Delsarte–Yudin bounds for 64 particles on the sphere S³ with the Gaussian core exp(−8r²)

N = 64 classical particles lie on the unit sphere in ℝ⁴, and r is the chord between two. The energy E sums exp(−8r²) over all 2016 pairs, and E₀ is its minimum.

Bounds are rounded outwards (lower ones down, upper ones up). Gaps come from the printed bounds, and shares of the gap are rounded so that they add up.

With t = x·y = 1 − r²/2, a pair has f(t) = exp(16t − 16). The zonal polynomials of S³ are P₁ = t, P₂ = (4t² − 1)/3, P₃ = 2t³ − t, P₄ = (16t⁴ − 12t² + 1)/5, P₅ = (16t⁵ − 16t³ + 3t)/3, P₆ = (64t⁶ − 80t⁴ + 24t² − 1)/7, … By the addition theorem, each structure factor S_k = 1 + (1/32) Σ_pairs P_k(t) is a sum of squares. For h = Σ c_k P_k,
E = 2048 c₀ − 32 h(1) + Σ_pairs (f − h) + 32 Σ_(k≥1) c_k S_k,
so E₀ ≥ 2048 c₀ − 32 h(1) if h ≤ f and c₁, c₂, … ≥ 0.

Where should h touch f? The uniform moments are ⟨t^j⟩ = 0, 1/4, 0, 1/8, 0, 5/64, 0, 7/128, 0, … If S₁ to S_m vanished, a particle's 63 partners would have Σ t^j = 64⟨t^j⟩ − 1 = −1, 15, −1, 7, −1, 4, −1, 5/2, −1, … up to j = m. Rule m, the Gauss or Radau quadrature for these sums, puts w partners at each root t of a polynomial. As f's derivatives are nonnegative, its Hermite interpolant there is an h ≤ f. Each has c_k ≥ 0, and proves E₀ ≥ 32 Σ w f. The last column is the rule's own 1 + Σ w P_(m+1)(t), which no real configuration can make negative. All entries are calculated from the unrounded t and w.
m | polynomial | t (w) | f(t) | lower bound | S_(m+1)
1 | 63t + 1 | −0.016 (63) | 8.730×10⁻⁸ | 0.0001 | −20
2 | (t + 1)(31t − 7) | −1 (12.42), 7/31 (50.58) | 1.266×10⁻¹⁴, 4.172×10⁻⁶ | 0.006 | −22
3 | 59t² + 3t − 14 | −0.513 (30.88), 0.462 (32.12) | 3.056×10⁻¹¹, 0.0001837 | 0.18 | −11
4 | (t + 1)(42t² − 11t − 7) | −1 (4.35), −0.298 (34.38), 0.560 (24.27) | 1.266×10⁻¹⁴, 9.596×10⁻¹⁰, 0.0008718 | 0.67 | −11
5 | 50t³ + 6t² − 23t − 1 | −0.720 (15), −0.043 (30.69), 0.643 (17.3) | 1.114×10⁻¹², 5.641×10⁻⁸, 0.003324 | 1.84 | −6.2
6 | (t + 1)(88t³ − 18t² − 33t + 3) | −1 (1.94), −0.565 (19.64), 0.088 (27.28), 0.681 (14.14) | 1.266×10⁻¹⁴, 1.326×10⁻¹¹, 4.636×10⁻⁷, 0.006115 | 2.76 | −5.5
7 | 136t⁴ + 40t³ − 87t² − 15t + 6 | −0.828 (7.61), −0.374 (20.66), 0.201 (22.79), 0.707 (11.94) | 1.982×10⁻¹³, 2.824×10⁻¹⁰, 2.824×10⁻⁶, 0.009175 | 3.508 | −1.9
8 | (t + 1)(80t⁴ + 8t³ − 48t² − 3t + 3) | −1 (0.8), −0.746 (9.77), −0.301 (19.94), 0.235 (21.07), 0.712 (11.42) | 1.266×10⁻¹⁴, 7.327×10⁻¹³, 9.170×10⁻¹⁰, 4.803×10⁻⁶, 0.01004 | 3.671 | 1.9
At m = 9, 48t⁵ + 80t⁴ − 16t³ − 48t² − 3t + 3 has a root outside (−1, 1). Rule 8 has S₁₀ = 7.8, S₁₁ = −1.9, S₁₂ = −1.8, S₁₃ = 0.86, S₁₄ = 1.5.

For an explicit h of degree 5, round the nodes to −0.7, −0.7, 0, 0, 0.6, 0.6 (doubled where h is tangent). Calculated unrounded and shown to 5 decimals (or to one digit where that would give 0), f's divided differences are
order 0: 2×10⁻¹², 2×10⁻¹², 1×10⁻⁷, 1×10⁻⁷, 0.00166, 0.00166
order 1: 2×10⁻¹¹, 2×10⁻⁷, 2×10⁻⁶, 0.00277, 0.02658
order 2: 2×10⁻⁷, 2×10⁻⁶, 0.00461, 0.03969
order 3: 3×10⁻⁶, 0.00355, 0.05847
order 4: 0.00273, 0.04225
order 5: 0.0304
h = 2×10⁻¹² + (2×10⁻¹¹)(t + 0.7) + (2×10⁻⁷)(t + 0.7)² + (3×10⁻⁶)(t + 0.7)²t + 0.00273(t + 0.7)²t² + 0.0304(t + 0.7)²t²(t − 0.6)
= 1×10⁻⁷ + (2×10⁻⁶)t − 0.0076t² − 0.00682t³ + 0.02705t⁴ + 0.0304t⁵
= 0.00148 + 0.00609 P₁ + 0.00952 P₂ + 0.01179 P₃ + 0.00845 P₄ + 0.0057 P₅.
Here f − h = (t + 0.7)²t²(t − 0.6)² f⁽⁶⁾(ξ)/720 ≥ 0, h(1) = 0.04303 and E₀ ≥ 1.6.

Rule 8 violates S₁₁ ≥ 0. Linear programs go further, with h ≤ f proved in interval arithmetic.
degree | k > 8 held at S_k ≈ 0 | nearest shells t (w) with w ≥ 0.01, uncertified | lower bound | next S_k ≤ −0.002 (k ≤ 26) | seconds
11 | 11 | −0.289 (19.54), 0.238 (20.86), 0.713 (11.39) | 3.681 | S₁₂ = −3.5 | 0.07
12 | 11, 12 | −0.197 (13.91), 0.252 (19.65), 0.714 (11.25) | 3.714 | S₁₃ = −2.5 | 0.09
13 | 11, 12, 13 | −0.061 (9.68), 0.271 (17.62), 0.715 (11.12) | 3.743 | S₁₄ = −1.7 | 0.07
14 | 11, 12, 13, 14 | 0.027 (9.65), 0.289 (15.41), 0.716 (11.03) | 3.759 | S₁₅ = −0.068 | 0.1
26 | 11, 12, 13, 14, 18, 22, 23 | 0.037 (9.36), 0.29 (15.2), 0.716 (11.03) | 3.759 | – | 0.2

The best of 1000 numerical descents has, numerically, 42 kinds of site, with t from −1 to 0.787. Its verified energy gives 3.759 ≤ E₀ ≤ 4.041. Relative to the upper bound, the gap is 100% at degree 1, 100% at 2, 96% at 3, 83% at 4, 54% at 5, 32% at 6, 13% at 7, 9.2% at 8, 8.9% at 11, 8.1% at 12, 7.4% at 13, 7.0% at 14 and 7.0% at 26.

Of the remaining gap of 0.282, Σ (f − h) supplies 55.0% (all shares are uncertified, and from unrounded values). Here the trial's pairs are assigned to the relaxed optimum's nearest shell in t, for the first 7 of 9:
r | partners, relaxed | partners, trial | share of gap
0.754 | 11.0 | 11.16 | 46.1%
1.191 | 15.2 | 14.75 | 7.9%
1.388 | 9.36 | 8.56 | 0.1%
1.516 | 0.78 | 4.13 | under 0.1%
1.641 | 15.9 | 12.53 | 0.1%
1.788 | 1.36 | 4.59 | under 0.1%
1.840 | 5.21 | 2.25 | under 0.1%
The S_k supply 45.0%, with 12.4% from those that the next table leaves out. Forbidding P_k at degree 26 adds the last column to the relative gap. A 0 means zero within the solvers' tolerance.
k | c_k | relaxed S_k | trial S_k | share of gap | loss
1 | 0.0196 | 0 | 4.5×10⁻⁵ | under 0.1% | 93%
2 | 0.0356 | 0 | 0.0016 | 0.7% | 93%
6 | 0.0253 | 0 | 0.011 | 3.2% | 45%
7 | 0.0123 | 0 | 0.049 | 6.8% | 21%
8 | 0.00348 | 0 | 0.21 | 8.4% | 1.8%
9 | 0 | 3.3 | 3.8 | 0% | 0
10 | 0 | 4.3 | 2.6 | 0% | 0
11 | 0.00108 | 0 | 0.37 | 4.6% | 1.0%
12 | 0.00159 | 0 | 0.49 | 8.9% | 1.6%

No slack term can exceed the gap, so a ground state has every r ≥ 0.32 (by interval bounds on the last f − h; the trial's least is 0.653) and S₁ ≤ 0.282/(32c₁) ≤ 0.45, or |Σx| ≤ 5.4.